Density-matrix conditions for an 11-site piece of the triangular lattice in the Hubbard model

The sites, with one orbital each, lie on a triangular grid:

 1   2
   3   4   5   6
         7       8
           9  10  11

The 15 nearest-neighbour bonds are 1–2–3–4–5–6, 9–10–11, 1–3, 2–4, 4–7, 5–7, 6–8, 7–9, 8–10 and 8–11. The Hamiltonian is H = −t Σ hᵢⱼ + Σ εᵢnᵢ + U Σ nᵢ↑nᵢ↓, where hᵢⱼ = Σσ (c†ᵢσ cⱼσ + h.c.) hops along a bond. Here t = −1 and U = 2, so energies are in units of |t|. The site energy εᵢ is −1 on sites 2 and 3, and 0 elsewhere.

We bound E₀, the lowest energy of this finite lattice model with nine electrons and any spin, by minimizing ⟨H⟩ under conditions that every two-electron density matrix obeys. The dual solutions are verified in interval arithmetic.

Bounds are rounded outwards (lower ones down, upper ones up). Gaps, gains and their percentages come from the printed numbers.

The one-electron levels are −2.236, −2 (twice), −1.414, −1, −0.732, 0, 1, 1.414, 2.236 and 2.732, so nine free electrons leave an open shell, with one in the orbital at −1. The best determinant found gives E₀ ≤ −12.3454 and a Lanczos vector of spin 1/2 over 152,460 determinants gives E₀ ≤ −12.8270, a correlation energy of 0.4816.

Averaged over spin rotations and the four permutations of the sites that preserve H, the one- and two-electron density matrices have 1495 distinct entries, which fix ⟨H⟩ and are tied by ⟨Σnᵢ⟩ = 9 and ⟨c†c(Σnᵢ − 9)⟩ = 0. Condition D asks for ⟨A†A⟩ ≥ 0 for every combination A of products cc, which gives blocks of 66 singlet and 55 triplet pairs. Alone, it lets all 36 electron pairs take the ground state of two electrons with the one-body terms divided by 8. That energy is at least −0.5174 for a singlet and −0.5296 for a triplet, so E₀ ≥ 36×(−0.5296) = −19.0656. This puts 4.50 electrons in one orbital.

Q does the same for c†c†, and G for c†c less a constant, with 121 charge and 121 spin operators. T1 and T2 ask for ⟨A†A + AA†⟩ ≥ 0 with A made of ccc or of c†cc, in which three-electron terms cancel. Here their terms lie on at most two sites or on one of the 20 connected triples. Symmetry splits the blocks further.

conditions | largest block | seconds | E₀ ≥ | gap/correlation energy
DQ | 35 | 1.8 | −13.902 | 223%
DG | 59 | 4.3 | −13.104 | 58%
DQG | 59 | 4.6 | −13.0107 | 38%
DQG + T1 | 70 | 5.1 | −12.9919 | 34%
DQG + T2 terms within a bond | 59 | 3.9 | −13.0107 | 38%
DQG + T2 terms on any two sites | 163 | 6.4 | −12.9993 | 36%
DQG + T1 + T2 | 217 | 13 | −12.9425 | 24%
DQG at Sᶻ = ½, without the spin average | 117 | 56 | −12.9690 | 29%

The optima found violate the missing conditions by these lowest eigenvalues, for A with a unit vector of coefficients over distinct products of spin orbitals.

optimum | Q (singlet, triplet) | G (charge, spin) | T1 (spin ½, 3/2) | T2 (spin ½, 3/2)
D | −3.5, −1.2 | −12, −2.6 | −3.2, −1.2 | −8.1, −1.8
DQ | imposed | −0.16, −0.20 | −0.042, −0.016 | −0.21, −0.19
DG | −0.11, −0.0076 | imposed | −0.082, ≥ 0 | −0.065, −0.0086
DQG | imposed | imposed | −0.0076, −0.0042 | −0.013, −0.0085
DQG + T1 | imposed | imposed | imposed | −0.0080, −0.0067

A most violated T2 operator at the DQG optimum has 1%, 79% and 20% of its weight on one, two and three sites. Of the 0.0682 that T1 and T2 gain together, T1 alone brings 28% and T2 within bonds 0%. Taking one block out of DQG lowers its unrounded bound by 0.248 for G's spin block, 0.194 for D's singlets, 0.089 for Q's singlets, 0.026 for D's triplets and 0.024 for G's charge block, and by under 0.001 for Q's triplets. Some of the uncertified optimal moments compare with the symmetry-averaged trial state's as follows.

moment | DQ | DQG | all five | trial state
⟨n₁⟩ | 0.586 | 0.563 | 0.553 | 0.529
⟨n₂⟩ | 1.181 | 1.271 | 1.293 | 1.304
⟨n₄⟩ | 0.763 | 0.744 | 0.744 | 0.733
⟨n₅⟩ | 0.773 | 0.753 | 0.746 | 0.743
⟨n₆⟩ | 0.702 | 0.679 | 0.674 | 0.681
⟨n₁↑n₁↓⟩ | 0.005 | 0.020 | 0.024 | 0.026
⟨n₂↑n₂↓⟩ | 0.215 | 0.346 | 0.373 | 0.386
⟨n₄↑n₄↓⟩ | 0.033 | 0.075 | 0.082 | 0.087
⟨n₅↑n₅↓⟩ | 0.026 | 0.064 | 0.069 | 0.082
⟨n₆↑n₆↓⟩ | 0.019 | 0.054 | 0.059 | 0.066
⟨h₁₂⟩ | −0.756 | −0.778 | −0.770 | −0.768
⟨h₂₃⟩ | −1.145 | −1.252 | −1.315 | −1.341
⟨h₂₄⟩ | −0.830 | −0.854 | −0.861 | −0.875
⟨h₄₅⟩ | −0.598 | −0.594 | −0.599 | −0.563
⟨h₅₆⟩ | −0.998 | −0.996 | −0.997 | −0.990
⟨S₁·S₂⟩ | −0.120 | −0.076 | −0.059 | −0.055
⟨S₂·S₃⟩ | −0.400 | −0.218 | −0.230 | −0.231
⟨S₂·S₄⟩ | −0.163 | −0.095 | −0.089 | −0.088
⟨S₄·S₅⟩ | −0.080 | −0.034 | −0.035 | −0.028
natural occupation 4 | 1.753 | 1.866 | 1.856 | 1.888
natural occupation 5 | 1.016 | 0.973 | 0.953 | 0.999
natural occupation 6 | 0.191 | 0.189 | 0.183 | 0.104

As U varies, the first three rungs give these lower bounds.

U | best determinant | trial spin | E₀ ≤ | DQ | DG | DQG | last gap/correlation energy
−4 | −26.103 | 1/2 | −26.999 | −147.329 | −28.203 | −28.156 | 129%
1 | −14.284 | 1/2 | −14.409 | −14.810 | −14.472 | −14.455 | 37%
2 | −12.3454 | 1/2 | −12.8270 | −13.902 | −13.104 | −13.0107 | 38%
4 | −9.832 | 1/2 | −10.776 | −13.221 | −11.713 | −11.534 | 80%
8 | −8.066 | 1/2 | −9.198 | −12.799 | −10.745 | −10.500 | 115%
16 | −7.134 | 1/2 | −8.113 | −12.532 | −10.225 | −9.874 | 180%